Exactly solvable pieces for the spin-1/2 Heisenberg model on the stacked triangular lattice, J = (1, 1/2)

Spins 1/2 sit on the infinite stacked triangular lattice (identical layers directly above each other). Its 3D cell has one site (A), and A(1,0,0) is A shifted by (1,0,0) cells. Each cell's four bonds form two symmetry classes:
class 1, J₁ = 1: A–A(1,0,0), A–A(0,1,0), A–A(1,−1,0) (in a layer, making sheets)
class 2, J₂ = 1/2: A–A(0,0,1) (between layers, making chains)
H = Σ J Sᵢ·Sⱼ counts each bond once, with ħ = 1. Bound the ground-state energy per site, e.

Decimal bounds are rounded outwards (lower ones down, upper ones up). Gaps and percentages come from the printed numbers.

Let cₖ be the mean of ⟨S·S⟩ over class k. The classes have 3 and 1 bonds per site, so e = 3c₁ + (1/2)c₂. An operator inequality on a small piece, averaged over its symmetry copies, constrains c₁ and c₂ in any state. Minimizing e under such constraints gives a lower bound. A piece's sites are numbered as listed, and a sum of spins shares its letter with its quantum number.

Single bonds allow −3/4 ≤ c₁, c₂ ≤ 1/4, so e ≥ −21/8, with the optimum c = (−3/4, −3/4).

Stars.
(a) On the six-arm star {A, A(1,0,0), A(−1,0,0), A(0,1,0), A(0,−1,0), A(1,−1,0), A(−1,1,0)}, K = S₂+…+S₇ and T = S₁+K give S₁·K = (1/2)T(T+1) − (1/2)K(K+1) − 3/8, with minimum −2 at (K, T) = (3, 5/2) (next −3/2 at (2, 3/2), then −1 at (1, 1/2)). Its six bonds of class 1 give 6c₁ ≥ −2, which the last optimum's −9/2 violates.
(b) On the eight-arm star {A, A(1,0,0), A(−1,0,0), A(0,1,0), A(0,−1,0), A(0,0,1), A(0,0,−1), A(1,−1,0), A(−1,1,0)}, K = S₂+…+S₉ and T = S₁+K give S₁·K = (1/2)T(T+1) − (1/2)K(K+1) − 3/8, with minimum −5/2 at (K, T) = (4, 7/2) (next −2 at (3, 5/2), then −3/2 at (2, 3/2)). Its bonds 1–2, 1–3, 1–4, 1–5, 1–8, 1–9 (class 1) and 1–6, 1–7 (class 2) give 6c₁ + 2c₂ ≥ −5/2, which the last optimum's −6 violates.
By (a) and (b), e = (1/4)(6c₁) + (1/4)(6c₁ + 2c₂) ≥ −1/2 − 5/8 = −9/8, now at c = (−1/3, −1/4).

Simplices.
(c) On the triangle {A, A(1,0,0), A(0,1,0)}, T = S₁+S₂+S₃ gives S₁·S₂ + S₁·S₃ + S₂·S₃ = (1/2)T(T+1) − 9/8, with minimum −3/4 at T = 1/2 (next 3/4 at 3/2). Its three bonds of class 1 give 3c₁ ≥ −3/4, which the last optimum's −1 violates.
By (b) and (c), e = (1/4)(6c₁ + 2c₂) + (1/2)(3c₁) ≥ −5/8 − 3/8 = −1, now at c = (−1/4, −1/2).

Complete multipartite pieces gain nothing, as c = (−1/4, −1/2) still satisfies both inequalities kept for these pieces: 4c₁ ≥ −2, from equal weights on the square {A, A(1,0,0), A(0,1,0), A(1,−1,0)} (opposite corners first); and 2c₁ + 2c₂ ≥ −2, from equal weights on the square {A, A(1,0,1), A(1,0,0), A(0,0,1)} (opposite corners first).

Pieces with weighted inner bonds.
(d) On the three-triangle windmill {A, A(1,0,0), A(0,1,0), A(−1,0,0), A(−1,1,0), A(0,−1,0), A(1,−1,0)}, K = S₂+S₃, L = S₄+S₅, M = S₆+S₇, N = K+L+M and T = S₁+N give 2S₁·N + S₆·S₇ + S₄·S₅ + S₂·S₃ = T(T+1) − N(N+1) + (1/2)M(M+1) + (1/2)L(L+1) + (1/2)K(K+1) − 3, with minimum −13/4 at (K, L, M, N, T) = (0, 0, 1, 1, 1/2), (0, 1, 1, 2, 3/2) and (1, 1, 1, 3, 5/2) (next −9/4), up to swapping like groups of sites. Its nine bonds of class 1, counted with their weights, give 15c₁ ≥ −13/4, which the last optimum's −15/4 violates.
(e) On the 9-site piece {A, A(0,0,1), A(0,0,−1), A(1,0,0), A(0,1,0), A(−1,0,0), A(−1,1,0), A(0,−1,0), A(1,−1,0)}, K = S₄+S₅, L = S₆+S₇, M = S₈+S₉, N = S₂+S₃+K+L+M and T = S₁+N give 2S₁·N + S₈·S₉ + S₆·S₇ + S₄·S₅ = T(T+1) − N(N+1) + (1/2)M(M+1) + (1/2)L(L+1) + (1/2)K(K+1) − 3, with minimum −17/4 at (K, L, M, N, T) = (0, 0, 0, 1, 1/2), (0, 0, 1, 2, 3/2), (0, 1, 1, 3, 5/2) and (1, 1, 1, 4, 7/2) (next −13/4), up to swapping like groups of sites. Its nine class-1 and two class-2 bonds, counted with their weights, give 15c₁ + 4c₂ ≥ −17/4, which the last optimum's −23/4 violates.
By (d) and (e), e = (3/40)(15c₁) + (1/8)(15c₁ + 4c₂) ≥ −39/160 − 17/32 = −31/40, now at c = (−13/60, −1/4).

Trial states give upper bounds.
Point the spins in a plane, and turn them by 120°, 240° and 180° per cell along the three axes. Then c₁ = (1/4)cos 120° and c₂ = (1/4)cos 180°, so e ≤ −1/2 = −0.5.
Put A up, reversing with each step along the second or third axis. Then 2 of 3 and 1 of 1 bonds are antiparallel, so c = (−1/12, −1/4) and e ≤ −3/8 = −0.375.
On each antiparallel bond, with i up and j down, now apply exp(−2iθ SˣᵢSʸⱼ), and write s = sin θ, u = cos θ. These gates commute, and a partner of spin S shortens a site's mean spin by u^(2S). Summing 2S over a site's partners gives m = 6. With g = uᵐ⁻¹, a gated bond's ⟨S·S⟩ is multiplied by gᵢgⱼ + s(gᵢ + gⱼ), and any other's by u^(2S) for each partner that its ends don't share:
  c₁ = (1/12)u⁸ − (1/6)u¹⁰ − (1/3)su⁵
  c₂ = −(1/4)u¹⁰ − (1/2)su⁵
At s = 0.23, c ≈ (−0.12688, −0.29090) and e ≤ −0.5260.
Or isolate the braced square {A(1,0,0), A(0,1,0), A, A(1,1,0)}, repeated by (1,0,1), (1,0,−1) and (1,−2,0). Rotation-averaged ground states make all other bonds vanish. On {A(1,0,0), A(0,1,0), A, A(1,1,0)}, K = S₃+S₄ and T = S₁+S₂+K give S₁·S₂ + S₁·K + S₂·K = (1/2)T(T+1) − (1/2)K(K+1) − 3/4, with minimum −7/4 at (K, T) = (1, 0). So e ≤ (−7/4)/4 = −7/16 = −0.4375.

Each row keeps the pieces above it, except in the last column. Gaps run from the exact fractions above to the −0.5260 of the gated state, relative to its magnitude.
pieces added | inequalities kept for these pieces (the strongest for each left side) | e ≥ | gap | e ≥ from these and single bonds
single bonds | 4 | −2.6250 | 399% | −2.6250
stars | 6 | −1.1250 | 114% | −1.1250
simplices | 1 | −1.0000 | 90% | −1.1250
complete multipartite pieces | 2 | −1.0000 | 90% | −1.7500
pieces with weighted inner bonds | 12 | −0.7750 | 47% | −0.7750
The last column also rests on:
  for simplices, e = (1/2)c₂ + (3c₁) ≥ −3/8 − 3/4 = −9/8
  for complete multipartite pieces, e = (5/8)(4c₁) + (1/4)(2c₁ + 2c₂) ≥ −5/4 − 1/2 = −7/4
Of the inequalities kept in all rows together, 14 aren't printed above, as no bound in the table needs them.

So −0.7750 ≤ e ≤ −0.5260. The gated state leaves slack 1.3468 in (d) and 1.1832 in (e). Multiplied by 3/40 and 1/8, that is 41% and 59% of the gap of 0.2490. With e ≤ −0.5260, single bonds and the lettered inequalities force −0.217 ≤ c₁ ≤ −0.050.